Three strictly correlated electrons in a dot of 13 squares

In the continuous plane, the density ρ is constant on unit squares, listed with their lowest corners: A (2,0) 0.2, B (1,1) 0.1, C (2,1) 0.1, D (0,2) 0.1, E (1,2) 0.15, F (2,2) 0.3, G (1,3) 0.35, H (2,3) 0.45, J (0,4) 0.45, K (1,4) 0.4, L (1,5) 0.2, M (2,5) 0.1, P (1,6) 0.1. Pairs at distance d repel with w = 1/d. V is the least mean repulsion of any plan, a joint distribution of the 3 positions with density ρ.

Bounds on V are rounded outwards (lower ones down, upper ones up). Gaps come from the printed numbers.

With ∫rρ = (5.1, 10.7) and ∫r²ρ = 55.00, the mean d² of a pair is at most (55.00 − 140.5/3) ≈ 8.17, which would need a fixed centre of mass. As w is falling and convex in d², V ≥ 1.049.

A plan on cell centres becomes a continuous one, with the same distances, when all particles slide together across their cells. This one gives V ≤ 1.404:
probability | cells | d² | repulsion, rounded
0.15 | AHJ | 9, 20, 5 | 0.333 + 0.224 + 0.447 = 1.004
0.05 | AHK | 9, 17, 2 | 0.333 + 0.243 + 0.707 = 1.283
0.1 | BHK | 5, 9, 2 | 0.447 + 0.333 + 0.707 = 1.487
0.1 | CGJ | 5, 13, 2 | 0.447 + 0.277 + 0.707 = 1.431
0.1 | DHK | 5, 5, 2 | 0.447 + 0.447 + 0.707 = 1.601
0.05 | EHJ | 2, 5, 5 | 0.707 + 0.447 + 0.447 = 1.601
0.1 | EKP | 4, 16, 4 | 0.500 + 0.250 + 0.500 = 1.250
0.2 | FGL | 2, 10, 4 | 0.707 + 0.316 + 0.500 = 1.523
0.05 | FJK | 8, 5, 1 | 0.354 + 0.447 + 1.000 = 1.801
0.05 | FJM | 8, 9, 5 | 0.354 + 0.333 + 0.447 = 1.134
0.05 | GJM | 2, 5, 5 | 0.707 + 0.447 + 0.447 = 1.601

For a lower bound, take any plan and round each coordinate up or down at random, independently and without bias, to a mesh of spacing h. That adds a variance of h²/6 on average, so if w″ ≤ κ the repulsion rises by at most κh²/6 for each pair and axis, or κh² in all. Lowering 1/d to (3c² − d²)/(2c³) for d < c makes κ = 2/c³. Whatever the plan, each cell's weight goes equally to its corners, giving node occupations m. So for any potential u on the nodes, the rounded plan costs at least the mesh bound, Σmu + min(repulsion − Σu), minimized over all their configurations. For h = 1 and c = 2.4, with an optimal u rounded:
y = 0, x = 2, 3: m = 0.05, 0.05; u = 0.026, 0
y = 1, x = 1, 2, 3: m = 0.025, 0.1, 0.075; u = 0.159, 0.169, 0.127
y = 2, x = 0, 1, 2, 3: m = 0.025, 0.0875, 0.1625, 0.1; u = 0.188, 0.327, 0.382, 0.289
y = 3, x = 0, 1, 2, 3: m = 0.025, 0.15, 0.3125, 0.1875; u = 0.33, 0.516, 0.558, 0.434
y = 4, x = 0, 1, 2, 3: m = 0.1125, 0.3, 0.3, 0.1125; u = 0.382, 0.567, 0.596, 0.44
y = 5, x = 0, 1, 2, 3: m = 0.1125, 0.2625, 0.175, 0.025; u = 0.323, 0.472, 0.474, 0.329
y = 6, x = 1, 2, 3: m = 0.075, 0.1, 0.025; u = 0.248, 0.27, 0.199
y = 7, x = 1, 2: m = 0.025, 0.025; u = 0.101, 0.101
Rounded down, Σmu is 1.2458 and the minimum is −0.1085, with particles at (2, 1), (2, 4) and (1, 5).

Finer meshes, with upper bounds from sliding plans across cells of side h (the best of which stands for V in gap/V), give
h | nodes | c | mesh bound | κh², rounded up | V ≥ | V ≤ | gap/V | time
1 | 26 | 2.4 | 1.137 | 0.145 | 0.992 | 1.404 | 33% | 0.02 s
1/2 | 77 | 2.1 | 1.211 | 0.054 | 1.157 | 1.288 | 10% | 0.07 s
1/3 | 154 | 2 | 1.230 | 0.028 | 1.202 | 1.271 | 5.5% | 0.3 s
1/4 | 257 | 1.9 | 1.243 | 0.019 | 1.224 | 1.266 | 3.3% | 1 s
1/6 | 541 | 1.9 | 1.2458 | 0.0081 | 1.2377 | 1.2630 | 2.0% | 12 s

Averages over the finest plan (uncertified):
one electron in | the others' centre | nearest neighbour
A, around (2.5, 0.5) | (1.6, 4.0) | 2.9
B, around (1.5, 1.5) | (1.6, 4.1) | 2.4
C, around (2.5, 1.5) | (1.3, 4.3) | 2.3
D, around (0.5, 2.5) | (2.1, 3.9) | 2.3
E, around (1.5, 2.5) | (1.7, 4.5) | 1.9
F, around (2.5, 2.5) | (1.3, 4.7) | 2.0
G, around (1.5, 3.5) | (2.0, 3.6) | 1.9
H, around (2.5, 3.5) | (1.2, 3.3) | 1.9
J, around (0.5, 4.5) | (2.1, 3.1) | 1.9
K, around (1.5, 4.5) | (1.8, 3.0) | 1.8
L, around (1.5, 5.5) | (2.1, 2.8) | 2.1
M, around (2.5, 5.5) | (1.4, 3.5) | 2.3
P, around (1.5, 6.5) | (1.8, 3.3) | 2.5